16 spin-polarized electrons on Haldane's sphere at 2l = 20 with gate-screened repulsion in graphene's n = 1 level

N = 16 spin-polarized electrons share the 21 orbitals of one Landau level on a sphere, a finite shell with l = 10. That is the value 2l = (5/4) N of the conjugate Laughlin ν = 4/5 state. With n_m the number of pairs of angular momentum 2l − m (m odd), and Haldane's pseudopotentials V_m as coefficients,
H = 0.3342 n₁ + 0.1431 n₃ + 0.0859 n₅ + 0.0616 n₇ + 0.0486 n₉ + 0.0409 n₁₁ + 0.036 n₁₃ + 0.0328 n₁₅ + 0.0309 n₁₇ + 0.0299 n₁₉.
These are the rounded values for 1/r − 1/√(r² + 16) (in units of e²/εℓ) in graphene's n = 1 level (equal parts of n = 0 and n = 1), with r the chord in magnetic lengths ℓ and radius √(19/2). There is no neutralizing background. Bound the ground-state energy E.

Bounds are rounded outwards (lower ones down, upper ones up), and the certificate's constant down. Gaps come from the printed numbers.

The 10 numbers n_m ≥ 0 sum to 120. Spread evenly over the pair states they give 14.5543, the mean energy of all 20,349 states. The occupations 011111111000111111110 of the L_z orbitals give E ≤ 14.1188. An unrestricted determinant (0.2 s) gives E ≤ 14.0458. The best vector in 649 occupation states (0.2 s) gives E ≤ 13.9733. Gaps to the best upper bound are given as shares of the 0.5810 gained below that mean.

Minimizing ⟨H⟩ over mean n_m, under conditions that every state obeys, bounds E from below. The rank-k density multipole has the square G_k = 16 + 2 Σ R_k(m) n_m ≥ 0, where the 6j symbol in R_k(m) = 21(−1)^m{10 10 20−m; 10 10 k} makes it a polynomial in x = (20 − m)(21 − m)/220 − 1: R₁ = x, R₂ = (660 x² + 3 x − 220)/437. The five holes form h_m = n_m − (11/21) w_m ≥ 0 pairs in a channel of w_m states, so n₁ ≥ 143/7, n₃ ≥ 55/3, n₅ ≥ 341/21 and so on.
With G₁ alone, the minimum 8.5651 has n₅ ≈ 48.28 and n₇ ≈ 71.72, where R₁ ≈ 0.091, −0.173 and G₁ = 0. Dually, with rounded multipliers, every V_m ≥ 0.0775 + 0.0922 R₁, and Σ R_k n_m ≥ −8, so E ≥ 120·0.0775 − 8·0.0922 ≥ 8.5624.
With G₁ and G₂ alone, the minimum 11.0108 has n₃ ≈ 40.36, n₅ ≈ 50.97 and n₁₉ ≈ 28.67, where R₂ ≈ −0.270, −0.490, 0.973 and G₁ = G₂ = 0. Dually, again with rounded multipliers, every V_m ≥ 0.1056 + 0.1418 R₁ + 0.0666 R₂, so E ≥ 120·0.1056 − 8·0.2084 ≥ 11.0048.
With G₁, …, G₃ alone, the minimum 12.7530 has n₁ ≈ 7.44, n₃ ≈ 55.98, n₁₁ ≈ 44.50 and n₁₃ ≈ 12.08, where R₃ ≈ −0.113, −0.449, 0.379, 0.092 and G₁ = G₂ = G₃ = 0.
With G₁, …, G₄ alone, the minimum 13.3516 has n₁ ≈ 13.44, n₃ ≈ 41.86, n₉ ≈ 45.38, n₁₁ ≈ 7.90 and n₁₉ ≈ 11.42, where R₄ ≈ −0.383, −0.134, −0.098, −0.402, 0.909 and G₁ = G₂ = G₃ = G₄ = 0.
Each row gives the bound, and the multipole that its minimum violates most, both from unrounded n_m.
conditions | E ≥ | gap | worst multipole | time
G_k, k ≤ 1 | 8.5651 | 931% | G₂ = −97 | <1 ms
G_k, k ≤ 2 | 11.0108 | 510% | G₃ = −90 | <1 ms
G_k, k ≤ 3 | 12.7530 | 210% | G₄ = −50 | 1 ms
G_k, k ≤ 4 | 13.3516 | 107% | G₁₁ = −28 | 1 ms
G_k, k ≤ 5 | 13.4337 | 93% | G₈ = −31 | 2 ms
G_k, k ≤ 6 | 13.4337 | 93% | G₈ = −31 | 2 ms
G_k, k ≤ 8 | 13.4403 | 92% | G₉ = −32 | 3 ms
G_k, k ≤ 10 | 13.4832 | 84% | G₁₁ = −12 | 3 ms
G_k, k ≤ 12 | 13.5396 | 75% | all ≥ 0 | 5 ms
all G_k, holes | 13.9522 | 3.6% | all ≥ 0 | 10 ms
Onsager's choice, subtracting the potential's own multipole expansion, gives 13.4721 (gap 86%).

A rounded certificate for the full linear program subtracts
0.04635 G₁ + 0.01577 G₂ + 0.00087 G₅ + 0.16555 h₁ + 0.02236 h₃ + 0.00197 h₉ + 0.00229 h₁₁ + 0.00136 h₁₃ + 0.00036 h₁₅
from H, leaving the constant 2.8433280 and pair energies ≥ 0.0925689. So E ≥ 120·0.0925689 + 2.8433280 ≥ 13.9515. The best trial state's excess of 0.0218 over that sits, by unrounded values, in G₂ (53%), G₅ (20%), h₉ (11%), h₁₁ (8%) and h₁₃ (3%), with the other 5% in smaller terms. The unrounded certificate, which isn't printed, proves the stronger 13.9522.

For cubic O, O†O + OO† has no three-body part, so it constrains the n_m too. Its positivity for O = a†a†a† (T1: 25 blocks up to 4×4, 60 ms) leaves the bound as it is. Adding O = a†a†a (T2: 29 blocks up to 10×10, 0.1 s) gives 13.9658 (gap 1.3%). In all, 13.9658 ≤ E ≤ 13.9733, with the lower bound from the run with T2, whose own certificate isn't printed.

The mean n_m at each optimum, and the structure factor from all the unrounded n_m (uncertified):
m | x | spread evenly | linear program | + T1, T2 | best trial
1 | 0.73 | 22.29 | 20.43 | 20.43 | 20.43
3 | 0.39 | 20.00 | 18.33 | 18.33 | 18.34
5 | 0.09 | 17.71 | 18.02 | 19.60 | 20.27
7 | −0.17 | 15.43 | 20.83 | 17.53 | 16.35
9 | −0.40 | 13.14 | 12.05 | 13.23 | 13.24
11 | −0.59 | 10.86 | 9.95 | 10.32 | 10.69
13 | −0.75 | 8.57 | 7.86 | 8.16 | 8.40
15 | −0.86 | 6.29 | 5.76 | 6.25 | 6.30
17 | −0.95 | 4.00 | 4.09 | 4.25 | 4.15
19 | −0.99 | 1.71 | 2.69 | 1.91 | 1.81
G_k/16 for k = 1, …, 12, linear program: 0, 0, 0.31, 0.78, 0, 0.22, 0.38, 0.53, 0.11, 0.26, 0.42, 0.46.
+ T1, T2: 0.00, 0.03, 0.33, 0.61, 0.22, 0.20, 0.31, 0.37, 0.35, 0.33, 0.31, 0.25.
Best trial: 0.00, 0.05, 0.32, 0.54, 0.31, 0.20, 0.24, 0.36, 0.41, 0.36, 0.27, 0.20.

Adding ⟨H⟩ ≤ 13.9734 (just above the upper bound) and extremizing each quantity proves that every ground state has 20.42 ≤ ⟨n₁⟩ ≤ 20.48, 18.33 ≤ ⟨n₃⟩ ≤ 18.65, 6.44 ≤ ⟨G₄⟩ ≤ 12.11 and G₁ ≤ 0.172. As L(L + 1) = 110 G₁, its angular momentum is L ≤ 3, out of a possible 40.